Ground-state bootstrap of an anharmonic well in a magnetic field

A spinless particle of unit mass and charge moves in ℝ², with ħ = 1, in a uniform field B = 2 across the plane. H = ½(p − A)² + V, with A = ½B(−y, x) and
  V = 2x² + x⁴ + 0.5y² − 0.5x²y.
Bound the ground energy E₀ on both sides.

Bounds, including those on V and trial energies, are rounded outwards (lower ones down, upper ones up). Widths, growth factors and percentages come from the printed numbers, and keep two significant digits.

Expanded,
  H = 0.5p_x² + 0.5p_y² − xp_y + yp_x + x⁴ − 0.5x²y + 2.5x² + y².
Means are averaged over the symmetry x → −x with complex conjugation. The equations of motion are
  i[H, x] = p_x + y
  i[H, y] = p_y − x
  i[H, p_x] = p_y − 4x³ + xy − 5x
  i[H, p_y] = −p_x + 0.5x² − 2y
and stationarity gives
  O = x: ⟨p_x⟩ + ⟨y⟩ = 0
  O = p_y: −⟨p_x⟩ + 0.5⟨x²⟩ − 2⟨y⟩ = 0
  O = xy: ⟨xp_y⟩ + ⟨yp_x⟩ − ⟨x²⟩ + ⟨y²⟩ = 0
  O = xp_x: ⟨p_x²⟩ + ⟨xp_y⟩ + ⟨yp_x⟩ − 4⟨x⁴⟩ + ⟨x²y⟩ − 5⟨x²⟩ = 0
  O = yp_y: ⟨p_y²⟩ − ⟨xp_y⟩ − ⟨yp_x⟩ + 0.5⟨x²y⟩ − 2⟨y²⟩ = 0
No operator lowers the ground energy, so ⟨O†[H, O]⟩ ≥ 0:
  O = x − iy: −⟨xp_y⟩ + ⟨yp_x⟩ + ⟨x²⟩ + ⟨y²⟩ + 1 ≥ 0
  O = p_x + ip_y: −⟨p_x²⟩ − ⟨p_y²⟩ + 4⟨x³p_y⟩ + 0.5⟨x²p_x⟩ − ⟨xyp_y⟩ + 5⟨xp_y⟩ − 2⟨yp_x⟩ + 6⟨x²⟩ − 0.5⟨y⟩ + 3.5 ≥ 0
  O = p_x − ip_y: ⟨p_x²⟩ + ⟨p_y²⟩ − 4⟨x³p_y⟩ − 0.5⟨x²p_x⟩ + ⟨xyp_y⟩ − 5⟨xp_y⟩ + 2⟨yp_x⟩ + 6⟨x²⟩ − 0.5⟨y⟩ + 3.5 ≥ 0
  O = p_x − ix: −⟨p_x²⟩ + ⟨xp_y⟩ − ⟨yp_x⟩ − 4⟨x⁴⟩ + ⟨x²y⟩ + ⟨x²⟩ − 0.5⟨y⟩ + 3 ≥ 0
  O = p_y − iy: −⟨p_y²⟩ + ⟨xp_y⟩ − ⟨yp_x⟩ + 0.5⟨x²y⟩ − 2⟨y²⟩ + 1.5 ≥ 0
Products of x and p are Weyl-ordered.

The lowest Landau level and V ≥ −0.001, which a sum of squares proves, give E₀ ≥ 0.999. With mixed moments, H equals 1.83 + v†Gv, where the positive pivots of G's Gaussian elimination show that it is a sum of squares:
  v = (ip_y, p_x, y, x², ix, 1), G = [0.5, 0.267, 0.689, −0.211, −0.5, 0; 0.267, 0.5, 0.5, 0, −1.18, 0; 0.689, 0.5, 1, −0.25, −1.03, 0; −0.211, 0, −0.25, 1, −0.077, −0.171; −0.5, −1.18, −1.03, −0.077, 2.842, 0; 0, 0, 0, −0.171, 0, 0.039], pivots ≈ 0.50, 0.36, 0.0018, 0.88, 0.0023, 0.0055
So E₀ ≥ 1.83.

By themselves, squares O†O with O above weight 2 add nothing, since their leading terms can't cancel. They count in the rows that impose both ⟨O†O⟩ ≥ 0 and ⟨O†[H, O]⟩ ≥ 0. The weights are 1 for x and 2 for y and each momentum. The table has the least and greatest ⟨H⟩ that the constraints allow, for all O up to a weight, from exactly checked semidefinite duals. The width between them is relative to E₀ − min V ≈ 1.90.

constraints | free moments | lower | upper | width | seconds
squares only | 11 | 1.838 | none | — | 0.01
both, weight 2 | 5 | 1.838 | 2.01 | 0.091 | 0.03
both, weight 3 | 11 | 1.90365 | 1.9070 | 0.0018 | 0.05
both, weight 4 | 19 | 1.90386003 | 1.90386093 | 4.7×10⁻⁷ | 0.1

A trial state with 46 oscillator states a mode gives E₀ ≤ 1.90386030. With constraints left out at weight 3, each bound's distance from the opposite end of the best interval, [1.90386003, 1.90386030], grows by the factor in brackets:

restriction | lower | upper
momenta appear in no product | 1.9016 (×11) | 2.01 (×34)
no O above weight 2 mixes variables | 1.9027 (×5.5) | 1.927 (×7.4)
⟨O†[H, O]⟩ ≥ 0 only to weight 2, stationarity kept | 1.838 (×310) | 2.01 (×34)
⟨O†O⟩ only to weight 2 | 1.8947 (×44) | 1.922 (×5.8)

With ⟨H⟩ at most the trial state's energy, the constraints bound other means, beside uncertified values.

mean of | certified at weight 3 | an optimum with squares only
L = xp_y − yp_x | [0.11507, 0.11565] | 0.093
x² + y² | [0.61859, 0.61902] | 0.63
y | [0.08875, 0.08893] | 0.098
x² − y² | [−0.26375, −0.26314] | −0.24

The trial states (x + iy)ᵐ exp(−(x² + y²)/4v) have energies
  m = 0: 0.25/v + 3.5v + 3v² ≤ 2.051 at v = 0.23
  m = 1: 0.5/v − 1 + 7v + 9v² ≤ 3.248 at v = 0.21
At B = 0, weight 3 and a trial state put the ground energy in [1.63509, 1.63539], so the diamagnetic shift is in [0.268470, 0.268771]. Keeping the zero-field state adds B²⟨x² + y²⟩/8 ≈ 0.3569, which is 33% above the shift's upper bound. In other fields, at weight 3:

B | E₀ | ⟨xp_y − yp_x⟩
1 | [1.7057, 1.7100] | [0.0658, 0.0679]
3 | [2.1978, 2.2003] | [0.1441, 0.1493]
4 | [2.5571, 2.5590] | [0.1584, 0.1640]